An interlayer exciton

The carriers' planes are d = 0.5 apart, so v = 1/√(r² + 0.25). In excitonic units the relative motion in the continuum plane has H = −½∇² + V, with V = −v. Enclose E, the lowest level with angular momentum m = 1.

Bounds are rounded outwards (lower ones down, upper ones up), and coefficients so as to lower each tangent and raise the parabola. Gaps and percentages come from the printed numbers.

On radial functions, with measure r dr, H = −½(d²/dr² + (1/r)d/dr) + 0.5/r² + V. Near 0, v ≈ 2 − 4r², and far out v ≈ 1/r − 0.125/r³. Since V ≥ −1/r, the Coulomb level with no nodes, n = 3/2, gives E ≥ −1²/(2·1.5²) = −2/9. V is convex in 1/r, so it lies above its tangent at r = 2.5, −0.0151 − 0.9429/r. Hence E ≥ −0.0151 − 0.9429²/(2·1.5²) ≥ −0.2127. V is concave in r², so it lies below the parabola −0.3613 + 0.007096r² that touches at r = 4.1. Its frequency is ω = √0.014192, so E ≤ −0.3613 + 2ω ≤ −0.123.

The positive function ψ = r (r + 0.18)^(0.1152) exp(−0.64r) has
  Hψ/ψ = V − 0.2048 + 1.033728/(r + 0.18) + 0.05096448/(r + 0.18)².
Interval arithmetic shows that this exceeds −0.206 everywhere, so by Barta's theorem E does too.
Some values, each from the unrounded v:
r | r·v | V | tangent | parabola | Hψ/ψ
0.1 | 0.196 | −1.96 | −9.44 | −0.361 | 2.18
0.3 | 0.514 | −1.71 | −3.16 | −0.361 | 0.455
0.8 | 0.848 | −1.06 | −1.19 | −0.357 | −0.157
2 | 0.970 | −0.485 | −0.487 | −0.333 | −0.205
3 | 0.986 | −0.329 | −0.329 | −0.297 | −0.203
5 | 0.995 | −0.199 | −0.204 | −0.184 | −0.202
8 | 0.998 | −0.125 | −0.133 | 0.0928 | −0.202
20 | 1.00 | −0.0500 | −0.0622 | 2.48 | −0.203

Temple's E ≥ ⟨H⟩ − variance/(ρ − ⟨H⟩) needs a floor ρ under all but one level of m = 1. The tangent at r = 6.4, with n = 5/2, gives −0.001 − 0.991²/(2·2.5²) ≥ −0.0796. That is used as ρ. The trial φ = r (1 + 0.91r)exp(−0.91r) has Hφ = r (1.6562 − 0.3767855r)exp(−0.91r) + Vφ, so ⟨H⟩ ≈ 0.2070 − 0.4043 = −0.1973, the first term being kinetic, with variance 0.00118. Subtracting 0.00118/0.118 gives E ≥ −0.2073.

Lehmann's and Ritz's bounds from r (1 + αr)exp(−αr), with a geometric sequence of α chosen afresh in each row. The moments (uncertified) are Ritz's, and the variance is that of the mixture with the highest Temple bound. Gaps are relative to the binding at the best upper bound.
functions | first α | ratio | ⟨r⟩ | ⟨v⟩ | variance | lower | upper | gap/binding | seconds, given the α
1 | 0.91 | – | 2.97 | 0.404 | 0.0012 | −0.2073 | −0.1972 | 0.050 | 0.006
2 | 0.75 | 2 | 3.34 | 0.372 | 1.4e-5 | −0.20053 | −0.20041 | 6.0e-4 | 0.007
3 | 0.39 | 2 | 3.34 | 0.373 | 7.9e-6 | −0.200494 | −0.200428 | 3.3e-4 | 0.008
5 | 0.7 | 1.5 | 3.34 | 0.372 | 8.7e-7 | −0.2004441 | −0.2004370 | 3.5e-5 | 0.01
8 | 0.7 | 1.3 | 3.34 | 0.372 | 3.9e-8 | −0.200437218 | −0.200437118 | 5.0e-7 | 0.01

So −0.200437218 ≤ E ≤ −0.200437118. Half of the variance comes from r < 2.0 with one function, and from r < 9.5 with 8. Relative to the binding energy, the earlier lower bounds fall short of the best upper one by 11% (Coulomb), 6.1% (tangent) and 2.8% (Barta).

Varying d:
d | tangent | parabola | lower | upper
0.175 | −0.221 | −0.1246 | −0.21781 | −0.21779
0.35 | −0.2173 | −0.1239 | −0.20894 | −0.20892
0.5 | −0.2127 | −0.123 | −0.20044 | −0.20043
0.7 | −0.2054 | −0.1213 | −0.18929 | −0.18928
1.4 | −0.1772 | −0.1134 | −0.15702 | −0.15701